Ising model on the Cairo pentagonal lattice, with J₁, J₂, J₃ and Y

The infinite Cairo pentagonal lattice has sites (0,0), (4,4) of type A and (1,−3), (−3,−1), (3,1), (−1,3) of type B, repeated with periods (8,0) and (0,8), with metric R² = x² + y². Each site has a spin σ = ±1, and H = Σ J σᵢσⱼ + Σ Y σᵢσⱼσₖσₗ, counting each pair once, with couplings labelled by symmetry class. Y acts on every image of the 4-site cluster (0,0), (3,1), (−1,3), (1,5) (4/3 per site).

class | R² | example | pairs per site
1 | 8 | (5,−1) to (3,1), B–B | 1/3
2 | 10 | (0,0) to (3,1), A–B | 4/3
3 | 20 | (3,1) to (−1,3), B–B | 4/3

Bound the ground-state energy per site, E₀, for (J₁, J₂, J₃, Y) = (5, 1, 1, 1), (5, 3, 3, 1), (4, 1, 2, −2) and (6, −2, −1, 1).

With spatial averages C = ⟨σᵢσⱼ⟩ and U = ⟨σᵢσⱼσₖσₗ⟩, the energy per site is E = (1/3)J₁C₁ + (4/3)J₂C₂ + (4/3)J₃C₃ + (4/3)YU. An inequality that holds in every state of a small cluster can be averaged over all the cluster's symmetry images. That makes it a linear constraint on these moments in any configuration, periodic or not. Below, a, b, c, … are the values on a cluster's sites, in order, and brackets give the classes of their pairs. Each step adds a constraint that the last optimum violates, and minimizes E again. The steps were picked from a wider search, with the final certificate known.

For (5, 1, 1, 1), E = (5/3)C₁ + (4/3)C₂ + (4/3)C₃ + (4/3)U. Term by term, E ≥ −17/3 at the moments (C₁, C₂, C₃, U) = (−1, −1, −1, −1).
On the triangle a (3,1), b (−1,3), c (1,5) [bc in class 1; ab, ac in 3], ⟨(a+b+c)²⟩ = 3 + 2C₁ + 4C₃ ≥ 1, as the sum is odd, so L₁ = 1 + C₁ + 2C₃ ≥ 0. It was −2 at the last optimum; now linear programming gives E ≥ −13/3 at (−1, −1, 0, −1).
On the right triangle a (0,0), b (3,1), c (−1,3) [ab, ac in 2; bc in 3], (a+b+c)² ≥ 1 gives L₂ = 1 + 2C₂ + C₃ ≥ 0. It was −1; now E ≥ −11/3 at (−1, −1/2, 0, −1).
On a (0,0), b (3,1), c (−1,3), d (1,5), add these lines, whose means follow the arrows:
  cd → C₁
  ab → C₂
  abcd → U
Over 2⁴ states the least sum is −1, so L₃ = 1 + C₁ + C₂ + U ≥ 0. It was −3/2; now E ≥ −31/15 at (1/5, −1/5, −3/5, −1).
On the sites of L₃, add:
  ac → C₂
  bd → C₃
  abcd → U
Over 2⁴ states the least sum is −1, so L₄ = 1 + C₂ + C₃ + U ≥ 0. It was −4/5; now E ≥ −17/9 at (−1/3, −1/3, −1/3, −1/3).
The certificate is E + 17/9 = (5/9)L₁ + (10/9)L₃ + (2/9)L₄, in which no term is negative. From above, a search of periodic cells suggests σ = −1 only where y ≡ 0, 1, 4, 5, 9, 15, 19, 20, 23 mod 24 (18-site cell). Per cell 4 of 6, 12 of 24 and 16 of 24 pairs are antiparallel, and the moments are (−1/3, 0, −1/3, −2/3), so E₀ = −17/9.
Relative to the ordering energy (a uniformly random configuration’s energy minus this one’s), 17/9, the gap went 200%, 129%, 94%, 9.4%, 0, and dropping one constraint reopens it to 59% (L₁), 59% (L₃) or 9.4% (L₄). The simpler choice of σ = −1 only at (0,0), (−5,1), (3,1), (7,3), (−4,4), (1,5), with periods (8,8), (8,−8) (12-site cell) has moments (−1, −1/2, 0, 1/2), so the certificate's nonzero term is L₄ = 1, and it lies (2/9)·1 = 2/9 above the lower bound.

For (5, 3, 3, 1), E = (5/3)C₁ + 4C₂ + 4C₃ + (4/3)U. With L₁ to L₄, E ≥ −11/3 at (−1/3, −1/3, −1/3, −1/3).
On a (5,−1), b (0,0), c (3,1), d (−1,3), e (1,5), add:
  3de → 3C₁
  4bd + 3bc → 7C₂
  3(cd + ce) → 6C₃
  2be − 2ab → 0, in a further class 4, with R² = 26
  ae − ad → 0, in a further class 7, with R² = 52
  3bcde → 3U
Over 2⁵ states the least sum is −5, so L₅ = 5 + 3C₁ + 7C₂ + 6C₃ + 3U ≥ 0. It was −4/3; now E ≥ −47/15 at (1/5, −1/5, −3/5, −1/5).
On a (1,−3), b (−3,−1), c (0,0), d (−5,1), e (3,1), f (−1,3), g (1,5), add:
  2fg + bd → 3C₁
  4cf + 3bc + 2ce + ac → 10C₂
  3eg + 2(bf + df + ef) + ab + ae → 11C₃
  2dg − (ad + bg) → 0, in class 7
  2(bcdf + cefg) → 4U
Over 2⁷ states the least sum is −8, so L₆ = 8 + 3C₁ + 10C₂ + 11C₃ + 4U ≥ 0. It was −4/5; now E ≥ −65/21 at (−1/7, −2/7, −3/7, 0).
The certificate is E + 65/21 = (8/21)L₁ + (3/7)L₂ + (8/21)L₅ + (1/21)L₆. Take σ = −1 only at (5,−9), (−8,−8), (11,−7), (−1,−5), (4,−4), (−7,−3), (5,−1), (13,−1), (0,0), (8,0), (−5,1), (3,1), (−9,3), (4,4), (9,5), (−3,7), (−8,8), (3,9), (−9,11), (7,11), (−4,12), (12,12), (−7,13), (1,13), with periods (24,0), (0,24) (54-site cell). Per cell 12 of 18, 48 of 72 and 48 of 72 pairs are antiparallel, and the moments are (−1/3, −1/3, −1/3, 1/9), so −65/21 ≤ E₀ ≤ −83/27. The gap, (1/21)·(4/9) = 4/189, comes from L₆ = 4/9. The search did not close it.
Relative to the ordering energy, 83/27, the gap went 19%, 1.9%, 0.69%, and dropping one constraint widens it to 18% (L₁), 12% (L₂), 11% (L₅) or 1.9% (L₆). The simpler choice of σ = −1 only at (0,0), (−5,1), (3,1), (7,3), (−4,4), (1,5), with periods (8,8), (8,−8) (12-site cell) has moments (−1, −1/2, 0, 1/2), so the certificate's nonzero term is L₆ = 2, and it lies (1/21)·2 = 2/21 above the lower bound.

For (4, 1, 2, −2), E = (4/3)C₁ + (4/3)C₂ + (8/3)C₃ − (8/3)U. With L₁ to L₆, E ≥ −14/3 at (−1, −1/2, 0, 1).
On the sites of L₃, add:
  ac → C₂
  −bd → −C₃
  −abcd → −U
Over 2⁴ states the least sum is −1, so L₇ = 1 + C₂ − C₃ − U ≥ 0. It was −1/2; now E ≥ −40/9 at (−1/3, −1/3, −1/3, 1).
The certificate is E + 40/9 = (4/3)L₁ + (4/9)L₂ + (4/9)L₇ + (20/9)(1 − U). Take σ = −1 only where y ≡ 1, 3 mod 6 (18-site cell). Per cell 4 of 6, 16 of 24 and 16 of 24 pairs are antiparallel, which matches the optimum, so E₀ = −40/9.
Relative to the ordering energy, 40/9, the gap went 5.0%, 0, and dropping one constraint reopens it to 44% (L₁), 8.0% (L₂) or 5.0% (L₇). For general couplings the multipliers are J₁/3 on L₁, (4J₂ + 4J₃ − 2J₁)/9 on L₂, (4J₁ + 4J₂ − 8J₃)/9 on L₇ and (8J₃ − 4J₁ − 4J₂ − 12Y)/9 on (1 − U). Varying J₃ alone, the proof holds for 1 ≤ J₃ ≤ 5/2.

For (6, −2, −1, 1), E = 2C₁ − (8/3)C₂ − (4/3)C₃ + (4/3)U. With L₁ to L₇, E ≥ −22/3 at (−1, 1, 1, −1).
On the sites of L₁, (b+c−a)² ≥ 1 gives L₈ = 1 + C₁ − 2C₃ ≥ 0. It was −2; now E ≥ −6 at (−1, 1, 0, −1).
On the sites of L₂, (b+c−a)² ≥ 1 gives L₉ = 1 − 2C₂ + C₃ ≥ 0. It was −1; now E ≥ −22/5 at (−3/5, 3/5, 1/5, −1).
On the sites of L₃, add:
  −ac → −C₂
  −bd → −C₃
  abcd → U
Over 2⁴ states the least sum is −1, so L₁₀ = 1 − C₂ − C₃ + U ≥ 0. It was −4/5; now E ≥ −4 at (−1, 1/2, 0, −1/2).
The certificate is E + 4 = (5/6)L₃ + (7/6)L₈ + (3/2)L₉ + (1/2)L₁₀. Take σ = −1 only at (1,−3), (−3,−1), (5,−1), (0,0), (−1,3), (−4,4), with periods (8,8), (8,−8) (12-site cell). Per cell 4 of 4, 4 of 16 and 8 of 16 pairs are antiparallel, which matches the optimum, so E₀ = −4.
Relative to the ordering energy, 4, the gap went 83%, 50%, 10%, 0, and dropping one constraint reopens it to 17% (L₈), 17% (L₉) or 10% (L₁₀). Dropping just L₃ costs nothing. As C₃ = (1/4)L₃ − (1/4)L₈ + (1/4)L₉ − (1/4)L₁₀, any configuration within ε of E₀ has −(1/2)ε ≤ C₃ ≤ (3/10)ε.

The searches whose results were kept took 0.4 s.